Certified correlations of the spin-(1, ½, ½, 1) Heisenberg chain of linked three-pointed stars

Each cell n ∈ ℤ has spins aₙ, bₙ, cₙ and dₙ of lengths 1, ½, ½ and 1 (ħ = 1), and

H = Σₙ [aₙ·bₙ + bₙ·cₙ + bₙ·dₙ + 0.25 dₙ·aₙ₊₁].

Bound the mean of O = cₙ·aₙ₊₁, averaged over n, in every ground state, and then other correlations.

Bounds, including those on probabilities, are rounded outwards (lower ones down, upper ones up). Widths and probabilities come from the printed bounds.

The spectrum of O runs from −1 to 0.5. A matrix-product state of bond dimension χ = 48 has energy at most U = −2.072 per cell. A ground state of H is a trial state for H + tΣₙO, so if that operator's energy is at least L(t), then t⟨O⟩ ≥ L(t) − U.

For t = 0.5, that operator is the sum of the translates of

K = 0.75 a₁·b₁ + 0.25 a₂·b₂ + b₁·c₁ + b₁·d₁ + 0.25 d₁·a₂ + 0.5 c₁·a₂.

The lowest sectors of K begin at −2.272 for total spin ½, −2.4793 for 3/2 and −1.937 for 5/2. So ⟨O⟩ ≥ (−2.480 + 2.072)/0.5 ≥ −0.816.

For t = −0.25, take

K = a₁·b₁ + b₁·c₁ + b₁·d₁ + 0.25 d₁·a₂ − 0.25 c₁·a₂.

The lowest sectors of K begin at −1.773 for total spin 0, −2.0432 for 1 and −1.957 for 2. So ⟨O⟩ ≤ (−2.044 + 2.072)/(−0.25) ≤ −0.112.

Averaged over translations, any state's density matrix on the consecutive sites c₁, d₁, a₂, b₂, c₂, d₂, a₃, b₃, c₃ (written c₁…c₃) has equal marginals on its first and last five spins. Minimizing the energy over all such matrices, at round values of t picked with hindsight from the optimization below, gives:

t | L(t) | ⟨O⟩
−0.5 | −2.005 | ≤ −0.134
−0.2 | −2.0011 | ≤ −0.354
−0.1 | −2.0438 | ≤ −0.282
0.1 | −2.1583 | ≥ −0.863
0.2 | −2.2268 | ≥ −0.774
0.5 | −2.459 | ≥ −0.774

With t optimized for each side, and shown rounded, the interval closes as follows. Each row rests on separate certificates, which are not printed. Widths are fractions of the operator's spectral range.

best cluster tried of each length, by L(0) | L(0) | best t (lower, upper) | ⟨O⟩ | width | time
a₁…a₂ | −2.140 | 0.60, −0.279 | −0.894 to −0.118 | 52% | 0.7 s
a₁…b₂ | −2.117 | 0.406, −0.232 | −0.805 to −0.175 | 42% | 0.2 s
a₁…c₂ | −2.110 | 0.406, −0.217 | −0.805 to −0.192 | 41% | 0.4 s
a₁…d₂ | −2.109 | 0.446, −0.219 | −0.801 to −0.347 | 30% | 0.9 s
c₁…c₃ | −2.097 | 0.31, −0.201 | −0.762 to −0.354 | 27% | 4 s

Without any U, c₁…c₃ allows −1 to 0.5; with U = −1.49999 (χ = 1), −1 to 0.5; with U = −2.037 (χ = 2), −0.841 to −0.197; with U = −2.058 (χ = 4), −0.800 to −0.289; with U = −2.0682 (χ = 8), −0.773 to −0.336.

The same method bounds other means. The last two columns, from the density matrix that gives L(0) and from the trial state, are uncertified.

operator | spectral range | proved on c₁…c₃ | width | at L(0) | trial state
aₙ·bₙ | 1.5 | −0.786 to −0.541 | 16% | −0.673 | −0.667
bₙ·cₙ | 1 | −0.474 to −0.267 | 21% | −0.375 | −0.374
dₙ·aₙ₊₁ | 3 | −1.649 to −1.291 | 12% | −1.494 | −1.455
cₙ·dₙ | 1.5 | 0.375 to 0.5 | 8.3% | 0.481 | 0.475
(dₙ·aₙ₊₁)² | 3 | 2.282 to 3.016 | 24% | 2.662 | 2.580
cₙ·aₙ₊₁ | 1.5 | −0.762 to −0.354 | 27% | −0.570 | −0.522
dₙ·bₙ₊₁ | 1.5 | 0.365 to 0.487 | 8.1% | 0.444 | 0.410
aₙ·dₙ | 3 | 0.697 to 1 | 10% | 0.917 | 0.854
cₙ·bₙ₊₁ | 1 | 0.134 to 0.243 | 11% | 0.209 | 0.177

These averages over n have consequences. The spins aₙ and bₙ are entangled for at least some n, as −0.541 < −0.5, the limit for separable states. The spins bₙ and cₙ are entangled for at least some n, as −0.267 < −0.25, and form a singlet with mean probability 51.7 to 72.4%. The spins dₙ and aₙ₊₁ are entangled for at least some n, as −1.291 < −1.